H₄³⁺ as a rhombus, lowest π state: a lower bound from the local energy, built term by term

An electron moves around these fixed nuclei, with positions (x, y, z) in bohr:
  1: charge 1 at (2.44, 0, 0)
  2: charge 1 at (−2.44, 0, 0)
  3: charge 1 at (0, 1.4, 0)
  4: charge 1 at (0, −1.4, 0)
E is the lowest level that is odd in z. In atomic units, without the constant repulsion between the nuclei, H = −∇²/2 + V, where V is the sum over the nuclei of −(charge)/(distance from the nucleus). The lowest such state is χ = z times a positive function, as it has no nodes beyond those that its symmetry forces. Since ∇²χ = 0, ∇²(χf) = χΔf, where Δf = ∇²f + 2∇χ·∇f/χ.
A variational calculation with many Gaussians gives E ≈ −1.0090 (computed). The task is to prove a lower bound without a basis set.

Terms that are alike share a coefficient, and are written as sums:
  Σ is over all the nuclei
  Σ_A is over nuclei 1 and 2
  Σ_B is over nuclei 3 and 4
  Σ_K is over the pairs (1, 3), (1, 4), (2, 3) and (2, 4), 2.8 apart
  Σ_L is over the pair (3, 4), 2.8 apart
  Σ_T is over the triples (1, 3, 4) and (2, 3, 4)
Inside a sum, a, b and d are the electron's distances from the first, second and third nucleus. So |∇a| = 1 and Δa = 4/a, and c = ∇a·∇b is the cosine of the angle between the directions to the two nuclei. Also r² = x² + y² + z².

The local energy of φ = χ exp(−S) is
  W = Hφ/φ = V + ΔS/2 − |∇S|²/2.
For any state ψ of this symmetry, integration by parts gives ⟨ψ|H − W|ψ⟩ = ∫|∇ψ − ψ∇φ/φ|²/2 ≥ 0, so E ≥ inf W (Barta's inequality). Here S must be finite inside the region. It may have cusps, but no kink across a surface, which would add a delta function to W. W is concave in the coefficients of S, so optimizing them is a convex problem with one constraint for each configuration, and only a few constraints are active. Adding a multiple of f to S changes W at the rate Δf/2 − ∇S·∇f. It can raise the best bound by at most its coefficient times the sum of these rates, weighted by the active constraints' Lagrange multipliers. Limits are for ε → 0⁺. Where W diverges, the constraint is that its leading coefficient is not negative, and the rates are those of that coefficient. The rates use the printed coefficients. Multipliers and optimized values are only computed. The multipliers add up to 1, apart from those where W diverges, and negligible ones are left out. “Proved” means that W ≥ the bound was verified for all configurations by interval arithmetic on boxes, with 1/r as a coordinate far away, and with each pole bounded through its coefficient. Proved bounds are rounded down, and the gaps and their percentages come from the bounds and E as printed.

Start with S = α Σ_A(a) + β Σ_B(a), a product of orbitals on all the nuclei. W's poles at the nuclei must not be negative, so α ≥ 1/2 and β ≥ 1/2. But far away all the ∇a are parallel, so |∇S|² tends to at least 4, and the best bound is only −2. S needs each cusp only near its own nucleus.

Each new term comes from a scan of simple ones, with additive constants sized from the variational calculation. Every candidate in turn is added, with all the coefficients roughly optimized, and one is picked by how close its bound comes to the computed E, with a penalty for a long formula. The other candidates shown are sampled afterwards, favouring those that gain, but leaving out any that beat it or nearly tie. Pairs of the candidates shown are tried too, though some may be skipped. A pair is kept only if it looks clearly better than those tried that include the term picked and have no tiny coefficient. The search also tries dropping a term that it added earlier, or changing any additive constant in it. These tries are reported only when they are adopted.

Round 1. About 130 candidates are tried for a term γf, including these:
  f = Σ_B(ln(20 + a²)), Δf = Σ_B(10/(20 + a²) − 4a²/(20 + a²)²).
  f = x²y²/(2 + r²)³, Δf = 2x²/(2 + r²)³ + 2y²/(2 + r²)³ − 78x²y²/(2 + r²)⁴ + 48r²x²y²/(2 + r²)⁵.
  f = ln(Σ(1/(5 + a))), for which, with m for the sum, ∇m = Σ((−1/(5 + a)²)∇a), Δm = Σ(2/(5 + a)³ − 4/(a(5 + a)²)) and Δf = Δm/m − |∇m|²/m².
  f = ln(0.7 Σ_A(exp(−0.6a)) + Σ_B(exp(−0.6a))).
With all the coefficients optimized again:
  f | best γ | bound
  Σ_B(ln(20 + a²)) | no gain (meaning under about 1% of what is left to gain)
  x²y²/(2 + r²)³ | no gain
  ln(Σ(1/(5 + a))) | −11 | −1.090
  ln(0.7 Σ_A(exp(−0.6a)) + Σ_B(exp(−0.6a))) | −0.92 | −1.027
Keep ln(0.7 Σ_A(exp(−0.6a)) + Σ_B(exp(−0.6a))), so that S = α Σ_A(a) + β Σ_B(a) + γ ln(0.7 Σ_A(exp(−0.6a)) + Σ_B(exp(−0.6a))).
With γ = −0.92, β = 0.14 and α = 0.204, E ≥ −1.0273 is proved, which leaves a gap of 0.018 to the computed E.
At the optimum, the active constraints are:
  (1) (0, 0, 1.96), 2.4 from nuclei 3 and 4: multiplier 0.76
  (2) (3.7, 0, 0), 1.3 from nucleus 1: multiplier 0.13
  (3) (0, 2.5, 0), 1.1 from nucleus 3: multiplier 0.11

Round 2. About 110 candidates are tried for a term δf, including these:
  f = Σ_A(1/(5 + a²)), Δf = Σ_A(8a²/(5 + a²)³ − 10/(5 + a²)²).
  f = x²/(2 + r²), Δf = 2/(2 + r²) − 18x²/(2 + r²)² + 8r²x²/(2 + r²)³.
  f = Σ_L((a − b)²), Δf = Σ_L(20 − 8a/b − 8b/a − 4c).
  f = Σ_L(ln(20 + ab)), Δf = Σ_L(4a/(b(20 + ab)) + 4b/(a(20 + ab)) + 2c/(20 + ab) − a²/(20 + ab)² − b²/(20 + ab)² − 2abc/(20 + ab)²).
  f = y²/(2 + r²), Δf = 2/(2 + r²) − 18y²/(2 + r²)² + 8r²y²/(2 + r²)³.
  f = ln(2 Σ_A(exp(−0.5a)) + Σ_B(exp(−0.5a))).
With all the coefficients optimized again:
  f | rates at (1), (2), (3) | weighted sum | best δ | bound
  Σ_A(1/(5 + a²)) | 0.011, −0.015, 0.022 | 0.0088 | 1.2 | −1.0172
  x²/(2 + r²) | 0.17, −0.32, 0.12 | 0.10 | 0.082 | −1.0238
  Σ_L((a − b)²) | 1.35, 0.501, −7.31 | 0.29 | 0.0013 | −1.0265
  Σ_L(ln(20 + ab)) | 0.019, −0.14, 0.11 | 0.0083 | 0.18 | −1.0259
  y²/(2 + r²) | 0.17, 0.064, −0.59 | 0.073 | 0.0097 | −1.0262
  ln(2 Σ_A(exp(−0.5a)) + Σ_B(exp(−0.5a))) | 0.021, −0.048, −0.036 | 0.0058 | 0.37 | −1.0253
Keep Σ_A(1/(5 + a²)), so that S = α Σ_A(a) + β Σ_B(a) + γ ln(0.7 Σ_A(exp(−0.6a)) + Σ_B(exp(−0.6a))) + δ Σ_A(1/(5 + a²)).
With δ = 1.2, γ = −1.03, β = 0.095 and α = 0.26, E ≥ −1.0176 is proved, which leaves a gap of 0.0086.
At the optimum, the active constraints are:
  (1) (0, 0, 1.3), 1.9 from nuclei 3 and 4: multiplier 0.51
  (2) (0, 0, 3.3), 3.6 from nuclei 3 and 4: multiplier 0.18
  (3) (3.67, 0, 0), 1.2 from nucleus 1: multiplier 0.18
  (4) (0, 3.7, 0), 2.3 from nucleus 3: multiplier 0.13

Round 3. About 110 candidates are tried for a term ηf, including these:
  f = Σ_K((a − b)²), Δf = Σ_K(20 − 8a/b − 8b/a − 4c).
  f = y²/(2 + r²)², Δf = 2/(2 + r²)² − 36y²/(2 + r²)³ + 24r²y²/(2 + r²)⁴.
  f = Σ_T(1/(a + b + d)).
  f = ln(2 Σ_A(exp(−0.5a)) + Σ_B(exp(−0.5a))).
  f = x²/√(20 + r²), Δf = −9x²/((20 + r²)√(20 + r²)) + 3r²x²/((20 + r²)²√(20 + r²)) + 2/√(20 + r²).
  f = Σ_K((a − b)³), Δf = Σ_K(−12a²/b + 48a + 12b²/a − 48b − 12ac + 12bc).
With all the coefficients optimized again:
  f | rates at (1), (2), (3), (4) | weighted sum | best η | bound
  Σ_K((a − b)²) | 4.3, 2.3, −13, −1.3 | 0.098 | no gain
  y²/(2 + r²)² | 0.073, 0.0060, 0.0042, 0.0040 | 0.040 | 0.076 | −1.0151
  Σ_T(1/(a + b + d)) | −0.040, 0.031, 0.036, 0.034 | −0.0039 | no gain
  ln(2 Σ_A(exp(−0.5a)) + Σ_B(exp(−0.5a))) | −0.145, 0.246, −0.0562, 0.261 | −0.0059 | no gain
  x²/√(20 + r²) | 0.21, 0.18, −1.3, 0.17 | −0.072 | −0.0038 | −1.0170
  Σ_K((a − b)³) | 12, 3.4, 37, −2.5 | 13 | 0.000059 | −1.0166
Keep y²/(2 + r²)², so that S = α Σ_A(a) + β Σ_B(a) + γ ln(0.7 Σ_A(exp(−0.6a)) + Σ_B(exp(−0.6a))) + δ Σ_A(1/(5 + a²)) + ηy²/(2 + r²)².
With η = 0.08, δ = 1.25, γ = −1.04, β = 0.087 and α = 0.2656, E ≥ −1.0154 is proved, which leaves a gap of 0.0064.
At the optimum, the active constraints are:
  (1) (1.78, 1.75, 0), 1.8 from nucleus 3: multiplier 0.41
  (2) (0, 0, 1.55), 2.1 from nuclei 3 and 4: multiplier 0.23
  (3) (0, 0, 3.4), 3.7 from nuclei 3 and 4: multiplier 0.23
  (4) (0, 3.3, 0), 1.9 from nucleus 3: multiplier 0.1
  (5) (0, 0.47, 0), 0.93 from nucleus 3: multiplier 0.03

Round 4. About 110 candidates are tried for a term ζf, including these:
  f = Σ_T(1/(a + b + d)).
  f = Σ_K(ln(2 + (a − b)²)), Δf = Σ_K(8(a − b)/(a(2 + (a − b)²)) − 8(a − b)/(b(2 + (a − b)²)) + 4(1 − c)/(2 + (a − b)²) + 8(a − b)²(c − 1)/(2 + (a − b)²)²).
  f = z²/(5 + r²), Δf = 6/(5 + r²) − 18z²/(5 + r²)² + 8r²z²/(5 + r²)³.
  f = Σ_B(ln(5 + a)), Δf = Σ_B(4/(a(5 + a)) − 1/(5 + a)²).
  f = Σ_A(a²/(2 + a)), Δf = Σ_A(10/(2 + a) − 8a/(2 + a)² + 2a²/(2 + a)³).
  f = z²/√(5 + r²), Δf = −9z²/((5 + r²)√(5 + r²)) + 3r²z²/((5 + r²)²√(5 + r²)) + 6/√(5 + r²).
  f = Σ_T(abd/(a + b + d)²).
The rates are left out, because not all their weighted sums are reliable.
With all the coefficients optimized again:
  f | best ζ | bound
  Σ_T(1/(a + b + d)) | 0.033 | −1.0151
  Σ_K(ln(2 + (a − b)²)) | 0.0040 | −1.0145
  z²/(5 + r²) | 0.0077 | −1.0148
  Σ_B(ln(5 + a)) | −0.24 | −1.0149
  Σ_A(a²/(2 + a)) | 0.16 | −1.0139
  z²/√(5 + r²) | 0.0026 | −1.0149
  Σ_T(abd/(a + b + d)²) | −0.032 | −1.0150
Keep Σ_A(a²/(2 + a)), so that S = α Σ_A(a) + β Σ_B(a) + γ ln(0.7 Σ_A(exp(−0.6a)) + Σ_B(exp(−0.6a))) + δ Σ_A(1/(5 + a²)) + ηy²/(2 + r²)² + ζ Σ_A(a²/(2 + a)).
With ζ = 0.16, η = 0.08, δ = 0.68, γ = −1.034, β = 0.09 and α = 0.111, E ≥ −1.0141 is proved, which leaves a gap of 0.0051.
At the optimum, the active constraints are:
  (1) (0, 0, 1.9), 2.4 from nuclei 3 and 4: multiplier 0.29
  (2) (0, 3.2, 0), 1.8 from nucleus 3: multiplier 0.25
  (3) (1.6, 1.4, 0), 1.6 from nuclei 1 and 3: multiplier 0.21
  (4) (0, 0, 3), 3.3 from nuclei 3 and 4: multiplier 0.18
  (5) (0.9, 0.6, 0.5), 1.3 from nucleus 3: multiplier 0.07
  (6) (2.44 + ε, 0, 0), on nucleus 1: εW → 2α − 0.759γ − 1 (to three digits), multiplier 0.0016

Round 5. About 90 candidates are tried for a term κf, including these:
  f = Σ_L(ab/(a + b)), Δf = Σ_L(4a/(b(a + b)) + 4b/(a(a + b)) + 2c/(a + b) − 2a(3 + c)/(a + b)² − 2b(3 + c)/(a + b)² + 4ab(1 + c)/(a + b)³).
  f = Σ_K(ab/(0.5 + a + b)), Δf = Σ_K(4a/(b(0.5 + a + b)) + 4b/(a(0.5 + a + b)) + 2c/(0.5 + a + b) − 2a(3 + c)/(0.5 + a + b)² − 2b(3 + c)/(0.5 + a + b)² + 4ab(1 + c)/(0.5 + a + b)³).
  f = Σ_K(ln(20 + (a − b)²)), Δf = Σ_K(8(a − b)/(a(20 + (a − b)²)) − 8(a − b)/(b(20 + (a − b)²)) + 4(1 − c)/(20 + (a − b)²) + 8(a − b)²(c − 1)/(20 + (a − b)²)²).
  f = Σ_K(ln(5 + (a − b)²)), Δf = Σ_K(8(a − b)/(a(5 + (a − b)²)) − 8(a − b)/(b(5 + (a − b)²)) + 4(1 − c)/(5 + (a − b)²) + 8(a − b)²(c − 1)/(5 + (a − b)²)²).
  f = Σ_B(√(5 + a²)), Δf = Σ_B(5/√(5 + a²) − a²/((5 + a²)√(5 + a²))).
  f = Σ_K(ln(a² + b²)), Δf = Σ_K(20/(a² + b²) − 4a²/(a² + b²)² − 4b²/(a² + b²)² − 8abc/(a² + b²)²).
With all the coefficients optimized again:
  f | rates at (1), (2), (3), (4), (5), (6) | weighted sum | best κ | bound
  Σ_L(ab/(a + b)) | −0.00744, −0.107, 0.231, −0.210, 0.414, 0 | 0.011 | 0.024 | −1.0138
  Σ_K(ab/(0.5 + a + b)) | 0.073, −0.76, 0.75, −0.76, 1.6, 3.4 | −0.031 | −0.014 | −1.0137
  Σ_K(ln(20 + (a − b)²)) | 0.18, −0.11, −0.15, 0.12, 0.048, −0.81 | 0.017 | 0.020 | −1.0137
  Σ_K(ln(5 + (a − b)²)) | 0.56, −0.33, −0.23, 0.44, 0.26, −1.7 | 0.13 | 0.021 | −1.0128
  Σ_B(√(5 + a²)) | 0.34, −0.55, 0.45, −0.53, 1.3, 0 | 0.051 | 0.025 | −1.0133
  Σ_K(ln(a² + b²)) | 0.0827, −1.10, 1.16, −0.960, 3.26, 0 | 0.048 | 0.0057 | −1.0138
Keep Σ_K(ln(5 + (a − b)²)), so that S = α Σ_A(a) + β Σ_B(a) + γ ln(0.7 Σ_A(exp(−0.6a)) + Σ_B(exp(−0.6a))) + δ Σ_A(1/(5 + a²)) + ηy²/(2 + r²)² + ζ Σ_A(a²/(2 + a)) + κ Σ_K(ln(5 + (a − b)²)).
With κ = 0.02, ζ = 0.16, η = 0.09, δ = 0.5, γ = −1.14, β = 0.0792 and α = 0.086, E ≥ −1.013 is proved, which leaves a gap of 0.0040.
At the optimum, the active constraints are:
  (1) (0, 0, 2), 2.4 from nuclei 3 and 4: multiplier 0.36
  (2) (1.6, 3.2, 0), 2.4 from nucleus 3: multiplier 0.32
  (3) (2.06, 1.48, 0), 1.5 from nucleus 1: multiplier 0.2
  (4) (0, 0.44, 0), 0.96 from nucleus 3: multiplier 0.08
  (5) (1.6, 0, 1.4), 1.6 from nucleus 1: multiplier 0.04
  (6) (2.44 + ε, 0, 0), on nucleus 1: εW → 2α − 0.759γ − 1.74κ − 1 (to three digits), multiplier 0.0033

Round 6. About 90 candidates are tried for a term νf, including these:
  f = z²/(2 + r²)², Δf = 6/(2 + r²)² − 36z²/(2 + r²)³ + 24r²z²/(2 + r²)⁴.
  f = 1/Σ(a), for which, with m for the sum, ∇m = Σ((1)∇a), Δm = Σ(4/a) and Δf = 2|∇m|²/m³ − Δm/m².
  f = Σ_L(ln(2 + ab)), Δf = Σ_L(4a/(b(2 + ab)) + 4b/(a(2 + ab)) + 2c/(2 + ab) − a²/(2 + ab)² − b²/(2 + ab)² − 2abc/(2 + ab)²).
  f = Σ_L(ab/(a + b)).
  f = z²/(20 + r²)², Δf = 6/(20 + r²)² − 36z²/(20 + r²)³ + 24r²z²/(20 + r²)⁴.
  f = Σ_K((a − b)³).
With all the coefficients optimized again:
  f | rates at (1), (2), (3), (4), (5), (6) | weighted sum | best ν | bound
  z²/(2 + r²)² | −0.068, 0.014, 0.042, 0.62, 0.0015, 0 | 0.038 | 0.0045 | −1.0127
  1/Σ(a) | 0.0039, 0.011, 0.0027, −0.079, −0.0012, −0.018 | −0.00096 | −0.38 | −1.0126
  Σ_L(ln(2 + ab)) | −0.038, −0.29, −0.032, 1.0, −0.0066, 0 | −0.033 | −0.033 | −1.0120
  Σ_L(ab/(a + b)) | −0.031, −0.22, 0.041, 0.67, 0.00098, 0 | −0.020 | −0.061 | −1.0121
  z²/(20 + r²)² | −0.0036, 0.0028, 0.0043, 0.0074, 0.00036, 0 | 0.0011 | 0.72 | −1.0124
  Σ_K((a − b)³) | 8.1, −3.7, −6.9, 9.5, −6.3, 95 | 1.2 | 0.000086 | −1.0128
Keep Σ_L(ln(2 + ab)), so that S = α Σ_A(a) + β Σ_B(a) + γ ln(0.7 Σ_A(exp(−0.6a)) + Σ_B(exp(−0.6a))) + δ Σ_A(1/(5 + a²)) + ηy²/(2 + r²)² + ζ Σ_A(a²/(2 + a)) + κ Σ_K(ln(5 + (a − b)²)) + ν Σ_L(ln(2 + ab)).
With ν = −0.033, κ = 0.02, ζ = 0.153, η = 0.07, δ = 0.45, γ = −1.138, β = 0.0917 and α = 0.087, E ≥ −1.0122 is proved, which leaves a gap of 0.0032.

In all, S = 0.087 Σ_A(a) + 0.0917 Σ_B(a) − 1.138 ln(0.7 Σ_A(exp(−0.6a)) + Σ_B(exp(−0.6a))) + 0.45 Σ_A(1/(5 + a²)) + 0.07y²/(2 + r²)² + 0.153 Σ_A(a²/(2 + a)) + 0.02 Σ_K(ln(5 + (a − b)²)) − 0.033 Σ_L(ln(2 + ab))
gives E ≥ −1.0122. The gap is 0.32% of the binding energy, −E.